How densely can fermions fill a Landau level with some angular momenta forbidden?

Fermions with four flavours occupy one Landau level of the infinite plane, with magnetic length 1, and m is a pair's relative angular momentum. We bound the greatest filling ν, in particles per flux quantum, at which (a) no pair has m = 0, 1 or 2; (b) no pair has m = 0, 1, 2 or 3.

Ceilings on ν are rounded up, and ratios come from the printed numbers.

The guiding centres Rⱼ have a structure factor s = ⟨|Σⱼ exp(ik·Rⱼ)|²⟩/N ≥ 0, averaged over angles and without the mean density's peak. Write x = k² and [f] = ∫s f exp(−x/2) dx. A particle has on average aₘ = 2ν − 2(−1)ᵐ + [Lₘ] ≥ 0 partners of relative angular momentum m, with Laguerre's Lₘ(x). Swapping a pair's flavours gives −(−1)ᵐ, so the SU(4) generators' structure factor, also nonnegative, has moments [Lₘ]′ = 15/2 − (5/4)aₘ for even m and −15/2 + (3/4)aₘ for odd m. A nonnegative function has a nonnegative moment, and adding amplitudes until only ν is left caps ν. Interval arithmetic proves each inequality for all x ≥ 0.

(a) a₀ = a₁ = a₂ = 0. Laughlin's Π(zᵢ − zⱼ)³, in one flavour, reaches ν = 1/3.
W = 0.62525L₀ + 0.25L₁ + 0.125L₂ = 1.00025 − 0.5x + 0.125x²/2 ≥ 0
Y = 0.001L₀ ≥ 0

x | 0.5 | 1 | 2 | 4 | 7 | 10 | 15
W | 0.766 | 0.563 | 0.250 | 0.0003 | 0.563 | 2.250 | 7.563
Y | 0.001 | 0.001 | 0.001 | 0.001 | 0.001 | 0.001 | 0.001

So 0 ≤ [W] + [Y]′ = 1.008 − 2.0005ν, and ν ≤ 0.5039.

(b) a₀ = a₁ = a₂ = a₃ = 0. Halperin's state, with powers 5 (like) and 4 (unlike), reaches ν = 4/17.
W = 0.554L₀ + 0.256L₁ + 0.152L₂ + 0.043L₃ − 0.006L₅ = 0.999 − 0.659x + 0.221x²/2 + 0.017x³/6 − 0.03x⁴/24 + 0.006x⁵/120 ≥ 0

x | 0.5 | 1 | 2.1 | 3.2 | 7 | 10 | 14.2
W | 0.697 | 0.452 | 0.106 | 0.0003 | 0.611 | 0.792 | 0.079

So 0 ≤ [W] + 0.006a₅ = 0.826 − 1.998ν, and ν ≤ 0.4135.

Optimized ceilings on ν follow, first from the pair constraints up to a given m, and last with one group of them left out.

Constraints | (a) | (b) | Time
m ≤ 2 | 0.5001 | – | 0.02 s
m ≤ 3 | 0.5001 | 0.5001 | 0.03 s
m ≤ 5 | 0.5001 | 0.4125 | 0.04 s
m ≤ 7 | 0.4971 | 0.4016 | 0.05 s
m ≤ 11 | 0.4880 | 0.3987 | 0.1 s
m ≤ 15 | 0.4878 | 0.3987 | 0.1 s
m ≤ 19 | 0.4875 | 0.3985 | 0.1 s
m ≤ 18 without aₘ ≥ 0 | 0.5001 | 0.4265 | –
m ≤ 19 without the flavour channel | 0.4875 | 0.3985 | –

So the greatest filling lies (a) between 1/3 and 0.4875, a ratio of 1.46; (b) between 4/17 and 0.3985, a ratio of 1.69. With pair constraints alone, the relaxations' optima begin with these uncertified amplitudes, where 0 means under 0.0005:

m | 0 | 1 | 2 | 3 | 4 | 5 | 6 | 7 | 8 | 9
(a) aₘ | 0 | 0 | 0 | 4.65 | 1.21 | 0 | 0 | 0 | 0 | 0
(b) aₘ | 0 | 0 | 0 | 0 | 5.89 | 0 | 0 | 0 | 0 | 0